Bounds on the charge gap of a C₁₂H₁₀ non-Kekulé diradical with one pentagon and one heptagon in the Hubbard model

The molecule is C₁₂H₁₀, with the SMILES [CH2]C1=CC([CH2])=CC2=CC=CC2=C1. Its 12 carbons, numbered in that order, have one π orbital each, and the 13 bonds are 1–2–3–4–5, 6–7–…–12, 2–12, 4–6 and 7–11. The Hamiltonian is H = −t Σ hᵢⱼ + U Σ nᵢ↑nᵢ↓, where hᵢⱼ = Σσ (c†ᵢσ cⱼσ + h.c.) hops along a bond. Here t = 1 and U = 6, so energies are in units of t.

E(N) is the lowest energy of this finite lattice model with N π electrons and any spin. We bound Δ = E(13) + E(11) − 2E(12), the model's ionization energy less its electron affinity.

Bounds are rounded outwards (lower ones down, upper ones up). Differences and percentages come from the printed numbers.

The Hückel levels are −2.3581, −1.8557, −1.5764, −0.9259, −0.7475, 0 (twice), 0.4386, 1.1971, 1.6306, 2.0705 and 2.1268, so 12 free electrons leave an open shell, with two in the two orbitals at 0.

energy | N = 11 | N = 12 | N = 13 | second difference
free electrons | −14.9272 | −14.9272 | −14.9272 | 0.0000
least interaction energy | 0 | 0 | 6 | 6
best determinant found (upper bounds) | −5.101 | −3.904 | 0.837 | 3.544
Lanczos vector (upper bounds) | −6.720 | −5.053 | −0.762 | 2.624

The Lanczos vectors have spins 1/2, 1 and 3/2. To prove Δ > 0, lower bounds on E(11) and E(13) must add up to more than 2×(−5.053) = −10.106. For each N we minimize ⟨H⟩ over moments for which ⟨A†B⟩ is a positive semidefinite matrix and ⟨A†(Σnᵢ − N)⟩ = 0, averaging over the symmetry (1↔5, 2↔4, 6↔12, 7↔11, 8↔10), and verify the dual solution in interval arithmetic. For N = 11 and 13 every multiplet has a member with total Sᶻ = ½, so that is fixed too. Rung 0 draws A and B from 1, cᵢσ, nᵢ, nᵢ↑nᵢ↓, cᵢ↑cᵢ↓ and the spins Sᵢ, and each later rung adds a family, all together with adjoints, spin-rotated images and i ↔ j.

rung | added | most moments | seconds | E(11) ≥ | E(12) ≥ | E(13) ≥ | Δ ≥ | Δ ≤
0 | – | 474 | 0.7 | −14.923 | −14.866 | −8.928 | −13.745 | 22.250
1 | nᵢ↓cᵢ↑ on the 12 atoms | 680 | 0.9 | −8.526 | −6.652 | −2.573 | −0.993 | 5.822
2 | Sᶻᵢcⱼ↑ + S⁻ᵢcⱼ↓ on the 13 bonds | 1534 | 7.1 | −7.675 | −5.771 | −1.713 | 0.718 | 4.060
3 | Sᶻᵢcₖ↑ + S⁻ᵢcₖ↓ on the 18 pairs i, k two bonds apart | 3718 | 60 | −7.412 | −5.436 | −1.435 | 1.259 | 3.390

Rung 2 is the first to prove Δ > 0. By the last, 12 electrons are favoured over both 11 and 13 for every chemical potential between −5.053 + 7.412 = 2.359 and −1.435 + 5.053 = 3.618. Rung 3 shows that the determinants' 3.544 is too high. The last brackets on the three energies are 0.692, 0.383 and 0.673 wide, which makes that on Δ 2.131 wide, or 81% of the trial states' |Δ|.

Rung 2 gives these bounds when it is told less about the sector.

rung 2 with | E(11) ≥ | E(12) ≥ | E(13) ≥ | Δ ≥ | Δ ≤
no condition on Sᶻ | −7.713 | −5.771 | −1.747 | 0.646 | 4.060
only ⟨Σnᵢ⟩ = N | −7.713 | −5.771 | −1.747 | 0.646 | 4.060

These are some of the last rung's uncertified moments, with the symmetry-averaged trial states' in brackets.

moment | N = 11 | N = 12 | N = 13
⟨n₁⟩ | 0.955 (0.971) | 1.000 (1.000) | 1.039 (1.012)
⟨n₂⟩ | 0.902 (0.927) | 1.001 (1.000) | 1.082 (1.034)
⟨n₃⟩ | 0.915 (0.946) | 1.000 (0.999) | 1.069 (1.024)
⟨n₆⟩ | 0.903 (0.889) | 0.999 (0.998) | 1.082 (1.069)
⟨n₇⟩ | 0.893 (0.873) | 1.000 (0.999) | 1.120 (1.180)
⟨n₈⟩ | 0.923 (0.902) | 1.001 (1.003) | 1.097 (1.129)
⟨n₉⟩ | 0.933 (0.930) | 0.999 (1.000) | 1.091 (1.129)
Σ⟨nᵢ↑nᵢ↓⟩ | 0.534 (0.598) | 0.723 (0.701) | 1.541 (1.591)

For other values of U rung 2 gives:

U | E(11) | E(12) | E(13) | Δ ≥ | trial Δ | Δ ≤
1 | [−12.810, −12.669] | [−12.464, −12.294] | [−11.844, −11.673] | −0.066 | 0.246 | 0.586
2 | [−11.189, −10.838] | [−10.450, −10.073] | [−9.241, −8.840] | −0.284 | 0.468 | 1.222
4 | [−9.001, −8.266] | [−7.581, −6.899] | [−5.056, −4.279] | −0.259 | 1.253 | 2.617
8 | [−6.811, −5.760] | [−4.589, −3.938] | [1.166, 2.193] | 2.231 | 4.309 | 5.611
16 | [−5.202, −4.112] | [−2.435, −2.050] | [10.800, 11.856] | 9.698 | 11.844 | 12.614